Moment hierarchy for the mixed-spin (1/2, 3/2) Heisenberg model on a modulated honeycomb lattice, J = (1, 0.8, 0.4)

Spins 1/2 (A sites) and 3/2 (B sites) sit on an infinite honeycomb lattice with a periodic pattern of couplings. Its 2D cell has four sites (A1, A2, B1, B2), and A2(−1,0) is A2 shifted by (−1,0) cells. Each cell's six bonds form three symmetry classes:
class 1, J₁ = 1: A1–A2, A1–A2(−1,0) (making chains)
class 2, J₂ = 0.8: B1–B2, B1–B2(−1,0) (making chains)
class 3, J₃ = 0.4: A1–B1, A2–B2(0,1) (making dimers)
H = Σ J Sᵢ·Sⱼ counts each bond once, with ħ = 1. Bound the ground-state energy per site, e.

Bounds and proved ranges are rounded outwards (lower ends down, upper ends up). Gaps and percentages come from the printed numbers.

Let c₁, c₂, c₃ be the means of ⟨S·S⟩ over each class. Then e = 0.5 c₁ + 0.4 c₂ + 0.2 c₃. Squares give a first bound. Their four-spin terms cancel by S×S = iS, and an unbonded pair is given its extreme S·S.
Let S be A1's spin, and L₁ the sum over A2, A2(−1,0) and L₃ the spin of B1. For U = −2.4 S − 0.5 L₁ − 0.2 L₃ + iS×(L₁ + 0.4 L₃) and V = 1.2 + S·(L₁ + 0.4 L₃),
  0 ≤ U†·U + V² = 5.76 + 7.6 S·L₁ + 3.52 S·L₃ + L₁² + 0.8 L₁·L₃ + 0.16 L₃².
On average S·L₁ = 2c₁, S·L₃ = c₃, L₁² ≤ 2, L₁·L₃ ≤ 1.5 and L₃² = 3.75, so 15.2 c₁ + 3.52 c₃ ≥ −9.56.
Let S be B1's spin, and L₂ the sum over B2, B2(−1,0) and L₃ the spin of A1. For U = −4.2 S − 1.5 L₂ − 0.6 L₃ + iS×(L₂ + 0.4 L₃) and V = 6.3 + S·(L₂ + 0.4 L₃),
  0 ≤ U†·U + V² = 105.84 + 29.6 S·L₂ + 12.8 S·L₃ + 6L₂² + 4.8 L₂·L₃ + 0.96 L₃².
On average S·L₂ = 2c₂, S·L₃ = c₃, L₂² ≤ 12, L₂·L₃ ≤ 1.5 and L₃² = 0.75, so 59.2 c₂ + 12.8 c₃ ≥ −185.76.
Multiplying by 0.03225 and 0.006757 and adding gives e ≥ −1.5635 + R, with the remainder R = 0.0098 c₁ − 0.00002 c₂ − 0.00001 c₃ (rounded away from zero). Since c₁ ≥ −3/4, c₂ ≤ 9/4 and c₃ ≤ 3/4, R ≥ −0.00741. So e ≥ −1.5710.

Any state bounds e from above. These repeat a unit along the given cell vectors, perhaps with commuting or disjoint gates on top, so that interval arithmetic can evaluate them on the infinite lattice.
optimized unit | repeated by | e ≤
four unentangled spins | (1,0) (0,1) | −1.175 + 10⁻⁶
four spins with 6 commuting gates exp(−iθSᶻSᶻ), one a bond, in local axes | (1,0) (0,1) | −1.3861
two 8-site clusters | (3,−1) (1,1) | −1.3839
two 8-site clusters joined by one 4-site and one 2-site gate | (4,0) (0,1) | −1.4172

The matrix ⟨P†Q⟩ over any list of operators is positive semidefinite in every state. A ground state averaged over symmetries keeps its energy, so entries can be equated under translations and 4 point operations, and many vanish or coincide by spin symmetries and time reversal. Optimizing over the remaining entries, or moments, is a semidefinite program, whose dual certificate is verified in interval arithmetic. Lists are centred on A1 and B1, with 1 included, and reach is the sum of an operator's sites' distances from the centre, in bonds. For example, with A1, A2, B1 as sites 0 to 2, the matrix's real part, summed over components, includes
P \ Q | S₀ | S₁ | S₂ | iS₀×S₁ | iS₀×S₂
S₀ | 3/4 | c₁ | c₃ | −c₁ | −c₃
S₁ | c₁ | 3/4 | ⟨S₁·S₂⟩ | c₁ | 0
S₂ | c₃ | ⟨S₁·S₂⟩ | 15/4 | 0 | c₃
iS₀×S₁ | −c₁ | c₁ | 0 | 3/8 − (1/2)c₁ | (1/2)⟨S₁·S₂⟩
iS₀×S₂ | −c₃ | 0 | c₃ | (1/2)⟨S₁·S₂⟩ | 15/8 − (1/2)c₃

rung | operators added (how many at each centre) | moments | e ≥ | relative gap to −1.4172 | uncertified c₁, c₂, c₃ | seconds
1 | Sᵢ to reach 1 (4+4) | 7 | −2.2105 | 56% | −0.750, −3.750, −1.677 | <0.1
2 | Sᵢ to reach 5 (46+46) | 111 | −2.2105 | 56% | −0.750, −3.750, −1.677 | <0.1
3 | Sᵢ·Sⱼ on bonds to reach 7 (36+36) | 222 | −1.9708 | 39% | −0.512, −3.750, −1.073 | <0.1
4 | Sᵢ×Sⱼ on bonds to reach 7 (36+36) | 438 | −1.4900 | 5.1% | −0.419, −2.849, −0.703 | 0.2
5 | rank-2 SᵢSⱼ on bonds to reach 7 (36+36) | 438 | −1.4900 | 5.1% | −0.419, −2.849, −0.703 | 0.2
6 | products of spins two steps apart to reach 2 (27+27) | 877 | −1.4798 | 4.4% | −0.415, −2.836, −0.689 | 0.6
7 | three-spin products to reach 3 (36+36) | 1336 | −1.4708 | 3.8% | −0.407, −2.821, −0.694 | 1
8 | Sᵢ to reach 8 (109+109); Sᵢ×Sⱼ on bonds to reach 11 (81+81); products of spins two steps apart to reach 6 (162+162); three-spin products to reach 5 (48+48) | 4483 | −1.4648 | 3.4% | −0.404, −2.813, −0.687 | 29
Rank 2 is the symmetric traceless part of the tensor product, and pairs two steps apart get all three products. Three-spin products live on connected triples, as Sᵢ(Sⱼ·Sₖ) and Sᵢ·(Sⱼ×Sₖ). The levels of a two-arm star require 2c₁ ≥ −1, but rungs 1, 2 and 3 have −1.500, −1.500 and −1.024. Rung 4 has −0.838.

Starting from rung 7's −1.4708, each group of operators is either dropped or extended by one shell, and the extensions' gains were used to choose rung 8:
operators | e ≥ if dropped | next reach (how many) | moments | e ≥ if extended
Sᵢ | −1.4930 | 6 (64+64) | 1571 | −1.4699
Sᵢ·Sⱼ on bonds | −1.4738 | 9 (57+57) | 1475 | −1.4708
Sᵢ×Sⱼ on bonds | −1.4955 | 9 (57+57) | 1612 | −1.4693
rank-2 SᵢSⱼ on bonds | −1.4708 | 9 (57+57) | 1751 | −1.4708
products of spins two steps apart | −1.4744 | 4 (81+81) | 1890 | −1.4693
three-spin products | −1.4798 | 5 (48+48) | 1635 | −1.4704
Dropping Sᵢ×Sⱼ on bonds costs most, 0.0247 or 46% of that rung's gap. Adding Sᵢ·Sⱼ on bonds gained 0.2397 at first, but only 0.003 of that is lost by dropping them now.

Rung 8 raises the −1.5710 worked out above to −1.4648, with a separate certificate that isn't printed. So −1.4648 ≤ e ≤ −1.4172, which is 0.2422 to 0.2898 below the unentangled state's −1.175. Quantum Monte Carlo on 960 sites at temperature 1/20 gives an uncertified −1.4451 ± 0.0003, 41% of the way from the lower bound to the upper. Minimizing and maximizing a mean under rung 7 and e ≤ −1.4172 bounds it too.
symmetry-averaged mean | rung 8, uncertified | best trial state | proved range
c₁ | −0.404 | −0.407 | −0.453 to −0.247
c₂ | −2.813 | −2.784 | −2.873 to −2.631
c₃ | −0.687 | −0.501 | −1.036 to −0.210
S·S on A1–B2 (2 steps) | 0.556 | not run | 0.135 to 0.729
S·S on A1–A1(1,0) (2 steps) | 0.207 | not run | ≥ −0.007
S·S on A1–B1(1,0) (3 steps) | −0.538 | not run | −0.843 to −0.088 (valid, but the solve stopped short)
S·S on A1–B1(0,1) (3 steps) | −0.523 | not run | not run
S·S on A1–A1(0,1) (4 steps) | 0.166 | not run | not run

At other values of J₃, rung 7 and a state with commuting gates, its repeating unit and angles chosen afresh for each row, give these bounds, beside the rung's uncertified means:
J₃ | e ≥ | e ≤ | relative gap | c₁ | c₂ | c₃ | S·S on A1–B2
−0.2 | −1.4068 | −1.3165 | 6.9% | −0.44 | −2.86 | 0.42 | −0.43
0 | −1.3767 | −1.2640 | 8.9% | −0.45 | −2.87 | 0.00 | 0.00
0.2 | −1.4103 | −1.3195 | 6.9% | −0.44 | −2.85 | −0.50 | 0.44
0.6 | −1.5471 | −1.4621 | 5.8% | −0.37 | −2.78 | −0.82 | 0.62
0.8 | −1.6344 | −1.5457 | 5.7% | −0.34 | −2.74 | −0.92 | 0.65
1.2 | −1.8313 | −1.7300 | 5.9% | −0.28 | −2.67 | −1.04 | 0.66